The first gap of a non-separable three-dimensional optical lattice, without searching the zone

An atom in the infinite continuum has H = −(∂x² + ∂y² + ∂z²) + V, of period 2π in each coordinate, with

V = −C₁ − C₂ − C₃ − 2 C₄ + 1.5 C₅ − C₆
C₁ = cos x
C₂ = cos y
C₃ = cos z
C₄ = cos x cos y
C₅ = cos y cos z
C₆ = cos 2x cos z

All quantities are dimensionless, and Eₙ(k) is the nth Bloch level. Bound Δ = min E₂(k) − max E₁(k).

Bounds are rounded outwards (lower ones down, upper ones up). Percentages and bounds on Δ come from the printed numbers.

First compare with separable potentials. For factors in [−1, 1], a product falls short of 1 by at most the sum of their shortfalls, and is at most the mean of their squares. Both bounds are exact at the origin:

−1 + cos x + cos y ≤ C₄ ≤ 1/2 + (1/4) cos 2x + (1/4) cos 2y
−1 + cos y + cos z ≤ C₅ ≤ 1/2 + (1/4) cos 2y + (1/4) cos 2z
−1 + cos 2x + cos z ≤ C₆ ≤ 1/2 + (1/4) cos 4x + (1/4) cos 2z
V ≥ V₋ = −3 − cos x − 0.5 cos 2x − 0.25 cos 4x + 0.5 cos y − 0.5 cos 2y + 0.5 cos z − 0.25 cos 2z
V ≤ V₊ = 3.75 − 3 cos x − cos 2x − 3 cos y + 0.375 cos 2y − 2 cos z + 0.375 cos 2z

Their bands are sums of one-dimensional bands, whose edges are periodic or antiperiodic levels. Leaving out the constants:

axis | V₋: band 1 starts above | V₋: band 2 starts above | V₊: band 1 ends below
x | −0.508 | 0.691 | −2.309
y | −0.185 | 0.489 | −1.699
z | −0.141 | 0.487 | −0.956

So E₁ ≤ 3.75 − 2.309 − 1.699 − 0.956 = −1.214 and, exciting along z, E₂ ≥ −3 − 0.508 − 0.185 + 0.487 = −3.206. These bounds overlap, so they don't decide whether there is a gap.

Next put walls at x, y, z = ±π. Every Bloch state is allowed by free (Neumann) walls, and every state within hard (Dirichlet) walls obeys any Bloch condition. So at all k, E₂ is at least the second free level N₂, and E₁ at most the first hard level D₁. The box's states separate by parity. Term by term V ≥ −(1×1 + 1×1 + 1×1 + 2×1 + 1.5×1 + 1×1) = −7.5, and subdividing the cell proves V ≥ v = −4.51.

The factor cosⁿ(x/2) vanishes on the walls, and has ⟨−∂x²⟩ = n²/(8n − 4) and ⟨cos hx⟩ = n!²/[(n − h)!(n + h)!]. The product with n = 4, 3 and 1 has kinetic energy 4/7 + 9/20 + 1/4, and ⟨C₁⟩ = 4/5, ⟨C₂⟩ = 3/4, ⟨C₃⟩ = 1/2, ⟨C₄⟩ = 3/5, ⟨C₅⟩ = 3/8 and ⟨C₆⟩ = 1/5. So D₁ ≤ −1.616.

N₂ is the least of the second all-even free level and the other parities' lowest ones.

In large bases of sines and cosines, Ritz's method and a Schur complement, with V ≥ −4.51 on the omitted functions, give:

walls | first function | its energy | lowest level | second level
free | 1 | 0 | [−1.858, −1.857] | [−0.872, −0.871]
free | sin(z/2) | 0.75 | [−1.48173, −1.48172] | –
free | sin(y/2) | 0.75 | [−0.471, −0.470] | –
free | sin(x/2) | 0.75 | [−0.273, −0.272] | –
free | sin(y/2) sin(z/2) | 1.875 | [0.591, 0.592] | –
free | sin(x/2) sin(z/2) | 1.5 | [0.070, 0.071] | –
free | sin(x/2) sin(y/2) | 1 | [−0.205, −0.204] | –
free | sin(x/2) sin(y/2) sin(z/2) | 2.125 | [1.411, 1.412] | –
hard | cos(x/2) cos(y/2) cos(z/2) | −0.875 | [−1.68837, −1.68836] | –

So N₂ ≥ −1.48173, from the sin(z/2) level, D₁ ≤ −1.68836, and Δ ≥ 0.20663. Conversely, E₂ ≤ −1.48172 at k = (0, 0, 1/2) and E₁ ≥ −1.68837 at (1/2, 1/2, 1/2), so Δ ≤ 0.20665. Reflected in the walls, a box's states are Bloch states, and here the walls lose nothing within the precision. Smaller bases, with at least one function for each level, fall short of that upper bound on Δ as follows.

kinetic energy up to | free functions | N₂ ≥ | D₁ ≤ | Δ ≥ | relative shortfall | time
1 | 11 | −3.83 | −0.87 | −2.96 | 1532% | 49 ms
2.5 | 35 | −2.19 | −0.87 | −1.32 | 739% | 0.3 s
5 | 78 | −1.73 | −1.60 | −0.13 | 163% | 0.1 s
10 | 184 | −1.487 | −1.682 | 0.195 | 5.6% | 77 ms
20 | 471 | −1.48174 | −1.68818 | 0.20644 | 0.10% | 88 ms
40 | 1250 | −1.48173 | −1.68836 | 0.20663 | 0.0097% | 0.3 s

Moving one pair of walls to 0 and 2π gives N₂ ≥ −1.855 and D₁ ≤ 0.466 for x; N₂ ≥ −1.85 and D₁ ≤ −0.315 for y; N₂ ≥ −1.703 and D₁ ≤ −1.476 for z. Each of these fails to separate the bands.